Building the Kantorovich potential of five electrons on 10 sites of a honeycomb lattice

A finite lattice model has five electrons, at most one per site. Along two unit vectors at 60°, the sites are A (3,0), B (1,1), C (2,1), D (2,2), E (3,2), F (1,3), G (3,3), H (1,4), J (2,4), K (0,5):

     A
  B C
     D E
    F   G
     H J
    K

The Coulomb pair energy 120/r is rounded to w = 120, 69, 60, 45, 40, 35, 33, 28 at squared distances r² = 1, 3, 4, 7, 9, 12, 13, 19. The mean occupations are ρ = A 0.2, B 0.6, C 0.4, D 0.8, E 0.8, F 0.6, G 0.6, H 0.2, J 0.2, K 0.6. A plan is a mixture of configurations (lists of occupied sites) with these means, and V is the least mean repulsion of any plan. No quantum state with these occupations has less.

The pair energies are
   B   C   D   E   F   G   H   J   K
A 69 120  69  60  45  40  35  33  28
B    120  69  45  60  35  40  33  33
C        120  69  69  45  45  40  35
D            120 120  69  69  60  45
E                 69 120  60  69  40
F                     60 120  69  69
G                         69 120  45
H                            120 120
J                                 69

Given any potential u on the sites, call a configuration's repulsion minus its sum of u its net energy. If c is the lowest of the 252 net energies, averaging gives V ≥ c + Σ u_i ρ_i. Start from the Fermi–Amaldi potential, 4/5 of Σ_{j≠i} w_ij ρ_j, rounded: u = A 219, B 196, C 283, D 292, E 261, F 271, G 239, H 289, J 260, K 171. The lowest is ABDGH, with c = 564 − 219 − 196 − 292 − 239 − 289 = −671, so V ≥ −671 + 1235.4 = 564.4.

If every lowest configuration has at most k electrons in a set S, but ρ(S) > k, raising u on S by δ gains δ(ρ(S) − k), until a fuller configuration ties. Each step scans many sets for an S with a large gain. It lists the configurations that are lowest, then one that ties with them soonest and its present net energy. A site written twice counts double, and is raised by 2δ.
1. S = DEFG has ρ = 2.8 but gets 2 from ABDGH. CEFGH has 3 there, at 726 − 283 − 261 − 271 − 239 − 289 = −617, so δ = 54. Now u = (219, 196, 283, 346, 315, 325, 293, 289, 260, 171), c = −779, V ≥ 607.6.
2. S = BDEK has ρ = 2.8 but gets at most 2 from ABDGH, CEFGH. BDEGH has 3 there, at 696 − 196 − 346 − 315 − 293 − 289 = −743, so δ = 36. Now u = (219, 232, 283, 382, 351, 325, 293, 289, 260, 207), c = −851, V ≥ 636.4.
3. S = CDF has ρ = 1.8 but gets 1 from ABDGH, BDEGH. CEFGK has 2 there, at 621 − 283 − 351 − 325 − 293 − 207 = −838, so δ = 13. Now u = (219, 232, 296, 395, 351, 338, 293, 289, 260, 207), c = −864, V ≥ 646.8.
4. S = ACDE has ρ = 2.2 but gets 2 from ABDGH, BDEGH, CEFGK. ABDEH has 3 there, at 636 − 219 − 232 − 395 − 351 − 289 = −850, so δ = 14. Now u = (233, 232, 310, 409, 365, 338, 293, 289, 260, 207), c = −892, V ≥ 649.6.
5. S = BCDFHK has ρ = 3.2 but gets 3 from ABDEH, ABDGH, BDEGH, CEFGK. BDEFK has 4 there, at 670 − 232 − 409 − 365 − 338 − 207 = −881, so δ = 11. Now u = (233, 243, 321, 420, 365, 349, 293, 300, 260, 218), c = −925, V ≥ 651.8.
6. S = J has ρ = 0.2 but gets none from ABDEH, ABDGH, BDEFK, BDEGH, CEFGK. BDEFJ has 1 there, at 714 − 243 − 420 − 365 − 349 − 260 = −923, so δ = 2. Now u = (233, 243, 321, 420, 365, 349, 293, 300, 262, 218), c = −925, V ≥ 652.2.
7. S = CD has ρ = 1.2 but gets 1 from ABDEH, ABDGH, BDEFJ, BDEFK, BDEGH, BDEJK, CEFGK. CDFGK has 2 there, at 677 − 321 − 420 − 349 − 293 − 218 = −924, so δ = 1. Now u = (233, 243, 322, 421, 365, 349, 293, 300, 262, 218), c = −926, V ≥ 652.4.
8. S = AABBCCDDEEFGGJK has ρ = 8.2 but gets 8 from ABDEH, ABDGH, BDEFJ, BDEFK, BDEGH, BDEJK, CDFGK, CEFGK. BDEGK has 9 there, at 621 − 243 − 421 − 365 − 293 − 218 = −919, so δ = 7. Now u = (247, 257, 336, 435, 379, 356, 307, 300, 269, 225), c = −982, V ≥ 653.8.

The lowest configurations can now be mixed into ρ, and such a plan attains the bound:
probability | configuration | repulsion | sum of u
0.2 | ABDEH | 69 + 69 + 60 + 35 + 69 + 45 + 40 + 120 + 69 + 60 = 636 | 1618
0.2 | BDEFJ | 69 + 45 + 60 + 33 + 120 + 120 + 60 + 69 + 69 + 69 = 714 | 1696
0.2 | BDEGK | 69 + 45 + 35 + 33 + 120 + 69 + 45 + 120 + 40 + 45 = 621 | 1603
0.2 | CDFGK | 120 + 69 + 45 + 35 + 120 + 69 + 45 + 60 + 69 + 45 = 677 | 1659
0.2 | CEFGK | 69 + 69 + 45 + 35 + 69 + 120 + 40 + 60 + 69 + 45 = 621 | 1603
Hence V = 0.2·636 + 0.2·714 + 0.2·621 + 0.2·677 + 0.2·621 = 653.8, which is 118.2 below the mean field, Σ_{i<j} w_ij ρ_i ρ_j = 772. Relative to that 118.2, the gap was 76% initially, 15% after step 2, 3.6% after step 4, 1.4% after step 6 and 1.2% after step 7.

Other starting points would have given:
trial potential | u, rounded | lowest | V ≥ | gap
zero | 0, 0, 0, 0, 0, 0, 0, 0, 0, 0 | ABEJK | 479 | 148%
the Hartree potential Σ_{j≠i} w_ij ρ_j | 274, 244, 354, 365, 326, 339, 299, 362, 324, 214 | ACEHJ | 555 | 84%
the potential of ρ less the one unit of charge nearest the site (its own first) | 198, 196, 282, 341, 302, 291, 251, 266, 228, 176 | ABDGH | 626 | 24%